Delsarte–Yudin bounds for 43 particles on the sphere S² with the inverse-cube repulsion 1/r³

N = 43 classical particles lie on the unit sphere in ℝ³, and r is the chord between two. The energy E sums 1/r³ over all 903 pairs, and E₀ is its minimum.

Bounds are rounded outwards (lower ones down, upper ones up). Gaps come from the printed bounds, and shares of the gap are rounded so that they add up.

With t = x·y = 1 − r²/2, a pair has f(t) = 1/(2 − 2t)^(3/2). The zonal polynomials of S² are P₁ = t, P₂ = (3t² − 1)/2, P₃ = (5t³ − 3t)/2, P₄ = (35t⁴ − 30t² + 3)/8, P₅ = (63t⁵ − 70t³ + 15t)/8, P₆ = (231t⁶ − 315t⁴ + 105t² − 5)/16, … By the addition theorem, each structure factor S_k = 1 + (2/43) Σ_pairs P_k(t) is a sum of squares. For h = Σ c_k P_k,
E = 924.5 c₀ − 21.5 h(1) + Σ_pairs (f − h) + 21.5 Σ_(k≥1) c_k S_k,
so E₀ ≥ 924.5 c₀ − 21.5 h(1) if h ≤ f and c₁, c₂, … ≥ 0.

Where should h touch f? The uniform moments are ⟨t^j⟩ = 0, 1/3, 0, 1/5, 0, 1/7, 0, 1/9, 0, … If S₁ to S_m vanished, a particle's 42 partners would have Σ t^j = 43⟨t^j⟩ − 1 = −1, 40/3, −1, 38/5, −1, 36/7, −1, 34/9, −1, … up to j = m. Rule m, the Gauss or Radau quadrature for these sums, puts w partners at each root t of a polynomial. As f's derivatives are nonnegative, its Hermite interpolant there is an h ≤ f. Each has c_k ≥ 0, and proves E₀ ≥ 21.5 Σ w f. The last column is the rule's own 1 + Σ w P_(m+1)(t), which no real configuration can make negative. The table skips some m, and its entries are calculated from the unrounded t and w.
m | polynomial | t (w) | f(t) | lower bound | S_(m+1)
1 | 42t + 1 | −0.024 (42) | 0.3413 | 308 | −20
2 | (t + 1)(123t − 37) | −1 (10.48), 0.301 (31.52) | 0.1250, 0.6047 | 437 | −22
3 | 117t² + 6t − 37 | −0.589 (20.93), 0.537 (21.07) | 0.1766, 1.123 | 588 | −15
4 | (t + 1)(185t² − 62t − 37) | −1 (4.64), −0.310 (21.42), 0.645 (15.94) | 0.1250, 0.2358, 1.673 | 694 | −15
5 | 170t³ + 15t² − 96t − 3 | −0.782 (11.57), −0.031 (18.54), 0.725 (11.9) | 0.1487, 0.3377, 2.447 | 797 | −11
7 | 945t⁴ + 140t³ − 750t² − 60t + 69 | −0.867 (7.16), −0.368 (13.45), 0.286 (13.55), 0.800 (7.84) | 0.1386, 0.2211, 0.5863, 3.961 | 923.7 | −8.4
9 | 1134t⁵ + 315t⁴ − 1120t³ − 210t² + 210t + 15 | −0.913 (4.72), −0.572 (9.57), −0.068 (11.51), 0.446 (10.08), 0.830 (6.12) | 0.1336, 0.1794, 0.3201, 0.8574, 5.025 | 976.3 | −4.4
10 | (t + 1)(3003t⁵ − 105t⁴ − 2730t³ + 70t² + 455t − 5) | −1 (1.05), −0.827 (6.06), −0.460 (9.38), 0.011 (10.49), 0.478 (9.19), 0.834 (5.84) | 0.1250, 0.1432, 0.2003, 0.3595, 0.9365, 5.218 | 983.03 | −0.91
11 | 1617t⁶ + 1386t⁵ − 1575t⁴ − 1260t³ + 315t² + 210t − 5 | −0.970 (1.89), −0.790 (5.9), −0.435 (9.09), 0.023 (10.25), 0.481 (9.07), 0.834 (5.81) | 0.1279, 0.1476, 0.2056, 0.3662, 0.9461, 5.235 | 983.56 | 9.0
At m = 12, the rule has a root outside (−1, 1). Rule 11 has S₁₃ = 5.3, S₁₄ = −5.8, S₁₅ = 1.2, S₁₆ = −0.36, S₁₇ = 0.59.

For an explicit h of degree 5, round the nodes to −0.8, −0.8, 0, 0, 0.7, 0.7 (doubled where h is tangent). Calculated unrounded and shown to 4 decimals, f's divided differences are
order 0: 0.1464, 0.1464, 0.3536, 0.3536, 2.1517, 2.1517
order 1: 0.122, 0.2589, 0.5303, 2.5687, 10.7583
order 2: 0.1712, 0.3392, 2.912, 11.6994
order 3: 0.2101, 1.7152, 12.5534
order 4: 1.0034, 7.2255
order 5: 4.1481
h = 0.1464 + 0.122(t + 0.8) + 0.1712(t + 0.8)² + 0.2101(t + 0.8)²t + 1.0034(t + 0.8)²t² + 4.1481(t + 0.8)²t²(t − 0.7)
= 0.3536 + 0.5303t − 0.7089t² − 0.1756t³ + 4.7367t⁴ + 4.1481t⁵
= 1.0646 + 2.2027 P₁ + 2.2341 P₂ + 1.7734 P₃ + 1.0827 P₄ + 0.5267 P₅.
Here f − h = (t + 0.8)²t²(t − 0.7)² f⁽⁶⁾(ξ)/720 ≥ 0, h(1) = 8.8842 and E₀ ≥ 793.

Rule 11 violates S₁₄ ≥ 0. Linear programs go further, with h ≤ f proved in interval arithmetic.
degree | k > 11 held at S_k ≈ 0 | nearest shells t (w) with w ≥ 0.01, uncertified | lower bound | next S_k ≤ −0.002 (k ≤ 32) | seconds
14 | 14 | 0.033 (9.89), 0.483 (9), 0.834 (5.8) | 983.71 | S₁₅ = −4.1 | 0.09
15 | 14, 15 | 0.079 (7.04), 0.486 (8.82), 0.834 (5.79) | 983.94 | S₁₆ = −2.9 | 0.07
16 | 14, 15, 16 | 0.227 (2.79), 0.495 (8.25), 0.835 (5.76) | 984.43 | S₁₇ = −1.9 | 0.07
17 | 13, 14, 15, 16, 17 | 0.328 (2.91), 0.507 (7.24), 0.835 (5.73) | 984.77 | S₁₈ = −1.4 | 0.07
32 | 13, 14, 15, 16, 17, 18, 19, 23, 27, 28, 29, 30 | 0.413 (4.86), 0.533 (4.71), 0.836 (5.7) | 985.16 | – | 0.2

The best of 1000 numerical descents has, numerically, the point group C2v, 15 kinds of site and the Delaunay coordinations 5 (×12), 6 (×31), with t from −1 to 0.857. Its verified energy gives 985.16 ≤ E₀ ≤ 992.04. Relative to the upper bound, the gap is 69% at degree 1, 56% at 2, 41% at 3, 30% at 4, 20% at 5, 6.9% at 7, 1.6% at 9, 0.91% at 10, 0.85% at 11, 0.84% at 14, 0.82% at 15, 0.77% at 16, 0.73% at 17 and 0.69% at 32.

Of the remaining gap of 6.88, Σ (f − h) supplies 47.7% (all shares are uncertified, and from unrounded values). Here the trial's pairs are assigned to the relaxed optimum's nearest shell in t, for the first 7 of 12:
r | partners, relaxed | partners, trial | share of gap
0.573 | 5.70 | 5.72 | 44.2%
0.966 | 4.71 | 5.07 | 2.7%
1.083 | 4.86 | 4.79 | 0.3%
1.317 | 0.84 | 1.12 | under 0.1%
1.398 | 6.79 | 6.23 | under 0.1%
1.490 | 3.07 | 2.42 | under 0.1%
1.659 | 1.70 | 2.65 | under 0.1%
The S_k supply 52.3%, with 15.4% from those that the next table leaves out. Forbidding P_k at degree 32 adds the last column to the relative gap. A 0 means zero within the solvers' tolerance.
k | c_k | relaxed S_k | trial S_k | share of gap | loss
1 | 3.80 | 0 | 4.2×10⁻⁷ | under 0.1% | 84%
2 | 4.62 | 0 | 4.8×10⁻⁵ | 0.1% | 64%
6 | 2.19 | 0 | 0.016 | 11.2% | 16%
9 | 0.327 | 0 | 0.011 | 1.2% | 2.4%
10 | 0.0922 | 0 | 0.26 | 7.4% | 0.52%
11 | 0 | 0.53 | 1.3 | 0% | 0
12 | 0 | 9.7 | 7.6 | 0% | 0
13 | 0.0310 | 0 | 0.50 | 4.9% | 0.015%
14 | 0.0623 | 0 | 0.21 | 4.1% | 0.085%
15 | 0.0708 | 0 | 0.36 | 8.0% | 0.065%

No slack term can exceed the gap, so a ground state has every r ≥ 0.36 (by interval bounds on the last f − h; the trial's least is 0.535) and S₁ ≤ 6.88/(21.5c₁) ≤ 0.085, or |Σx| ≤ 2.0.